Anderson's cluster bound for the transverse-field Ising model on the infinite triangular lattice

Each site is bonded to its six nearest neighbours. With Pauli matrices, H = Σ J ZᵢZⱼ − Σ h Xᵢ. Enclose the ground-state energy per site, e₀, for
  (a) J = −1; h = 9
  (b) J = −1; h = 8
  (c) J = −1; h = 2

Bounds are rounded outwards (lower ones down, upper ones up). Percentages come from the rounded numbers as printed.

(a) The lattice contains a star with six arms, with bonds 1–2, 1–3, 1–4, 1–5, 1–6, 1–7. Let K be the same model on this cluster, with J = −2; h = 18 on site 1 and 3 elsewhere. Its couplings total ΣJ = −12, Σh = 36, which is what H has for 4 sites, counting half of each bond at a site. The lattice's symmetries reach every site and every bond, so all copies of K add up to a multiple of H. Hence e₀ is at least K's lowest level divided by that number of sites.

No off-diagonal element is positive, so by Perron–Frobenius some ground state is nonnegative and has every symmetry. Up to the site permutations (2 3 4 5 6 7) and (2 3), and flipping all spins, the amplitudes (with their weights) are ψ₁ on ↑↑↑↑↑↑↑ (2), ψ₂ on ↓↑↑↑↑↑↑ (2), ψ₃ on ↑↓↑↑↑↑↑ (12), ψ₄ on ↓↓↑↑↑↑↑ (12), ψ₅ on ↑↓↓↑↑↑↑ (30), ψ₆ on ↓↓↓↑↑↑↑ (30), ψ₇ on ↑↓↓↓↑↑↑ (40). The weight w counts the configurations that share an amplitude. K is symmetric for the squared norm Σ wψ², and ⟨K⟩ = Σ wψ(Kψ)/Σ wψ². On the amplitudes, K acts as
  (Kψ)₁ = −12ψ₁ − 18ψ₂ − 18ψ₃
  (Kψ)₂ = −18ψ₁ + 12ψ₂ − 18ψ₄
  (Kψ)₃ = −3ψ₁ − 8ψ₃ − 18ψ₄ − 15ψ₅
  (Kψ)₄ = −3ψ₂ − 18ψ₃ + 8ψ₄ − 15ψ₆
  (Kψ)₅ = −6ψ₃ − 4ψ₅ − 18ψ₆ − 12ψ₇
  (Kψ)₆ = −6ψ₄ − 18ψ₅ + 4ψ₆ − 12ψ₇
  (Kψ)₇ = −9ψ₅ − 9ψ₆ − 18ψ₇
For any positive ψ, the lowest level is a weighted average of the entry-by-entry ratios Kψ/ψ, as the overlap of ψ with that nonnegative ground state shows. So the least ratio is a lower bound (Barta). ψ = (89, 51, 70, 48, 58, 48, 51) gives Kψ = (−3246, −1854, −2561, −1749, −2128, −1752, −1872), so e₀ ≥ (−624/17)/4 = −156/17 ≥ −9.1765.

For an upper bound, give every site the unnormalized amplitudes (1, 1) on ↑, ↓, with ⟨Z⟩ = 0 and ⟨X⟩ = 1. With 3 bonds per site, e₀ ≤ −9.

Hence −9.1765 ≤ e₀ ≤ −9, a gap of 2.0% of the trial energy's depth below the spectrum's mean (at 0).

(b) The lattice contains two triangles that share a side, with bonds 1–2, 1–3, 2–3, 2–4, 3–4. Let K be the same model on this cluster, with J = −3; h = 4 on sites 1, 4 and 16 elsewhere. Its couplings total ΣJ = −15, Σh = 40, which is what H has for 5 sites.

Up to the site permutations (1 4) and (2 3), and flipping all spins, the amplitudes (with their weights) are ψ₁ on ↑↑↑↑ (2), ψ₂ on ↓↑↑↑ (4), ψ₃ on ↑↓↑↑ (4), ψ₄ on ↓↓↑↑ (4), ψ₅ on ↓↑↑↓ (2). Now
  (Kψ)₁ = −15ψ₁ − 8ψ₂ − 32ψ₃
  (Kψ)₂ = −4ψ₁ − 3ψ₂ − 32ψ₄ − 4ψ₅
  (Kψ)₃ = −16ψ₁ + 3ψ₃ − 8ψ₄ − 16ψ₅
  (Kψ)₄ = −32ψ₂ − 8ψ₃ + 3ψ₄
  (Kψ)₅ = −8ψ₂ − 32ψ₃ + 9ψ₅
ψ = (82, 54, 54, 49, 43) gives Kψ = (−3390, −2230, −2230, −2013, −1773), so e₀ ≥ (−1695/41)/5 = −339/41 ≥ −8.2683.

For an upper bound, give every site the unnormalized amplitudes (1, 1) on ↑, ↓, with ⟨Z⟩ = 0 and ⟨X⟩ = 1. With 3 bonds per site, e₀ ≤ −8.

Hence −8.2683 ≤ e₀ ≤ −8, a gap of 3.4% of the trial energy's depth below the spectrum's mean (at 0).

(c) The lattice contains a star with six arms, with bonds 1–2, 1–3, 1–4, 1–5, 1–6, 1–7. Let K be the same model on this cluster, with J = −3; h = 6 on site 1 and 1 elsewhere. Its couplings total ΣJ = −18, Σh = 12, which is what H has for 6 sites.

Up to the site permutations (2 3 4 5 6 7) and (2 3), and flipping all spins, the amplitudes (with their weights) are ψ₁ on ↑↑↑↑↑↑↑ (2), ψ₂ on ↓↑↑↑↑↑↑ (2), ψ₃ on ↑↓↑↑↑↑↑ (12), ψ₄ on ↓↓↑↑↑↑↑ (12), ψ₅ on ↑↓↓↑↑↑↑ (30), ψ₆ on ↓↓↓↑↑↑↑ (30), ψ₇ on ↑↓↓↓↑↑↑ (40). Now
  (Kψ)₁ = −18ψ₁ − 6ψ₂ − 6ψ₃
  (Kψ)₂ = −6ψ₁ + 18ψ₂ − 6ψ₄
  (Kψ)₃ = −ψ₁ − 12ψ₃ − 6ψ₄ − 5ψ₅
  (Kψ)₄ = −ψ₂ − 6ψ₃ + 12ψ₄ − 5ψ₆
  (Kψ)₅ = −2ψ₃ − 6ψ₅ − 6ψ₆ − 4ψ₇
  (Kψ)₆ = −2ψ₄ − 6ψ₅ + 6ψ₆ − 4ψ₇
  (Kψ)₇ = −3ψ₅ − 3ψ₆ − 6ψ₇
ψ = (91, 15, 17, 4, 4, 2, 2) gives Kψ = (−1830, −300, −339, −79, −78, −28, −30), so e₀ ≥ (−1830/91)/6 = −305/91 ≥ −3.3517.

For an upper bound, give every site the unnormalized amplitudes (6, 1) on ↑, ↓, with ⟨Z⟩ = 35/37 and ⟨X⟩ = 12/37. With 3 bonds per site, e₀ ≤ −3·(35/37)·(35/37) − 2·(12/37) = −4563/1369 ≤ −3.3330.

Hence −3.3517 ≤ e₀ ≤ −3.3330, a gap of 0.56% of the trial energy's depth below the spectrum's mean (at 0).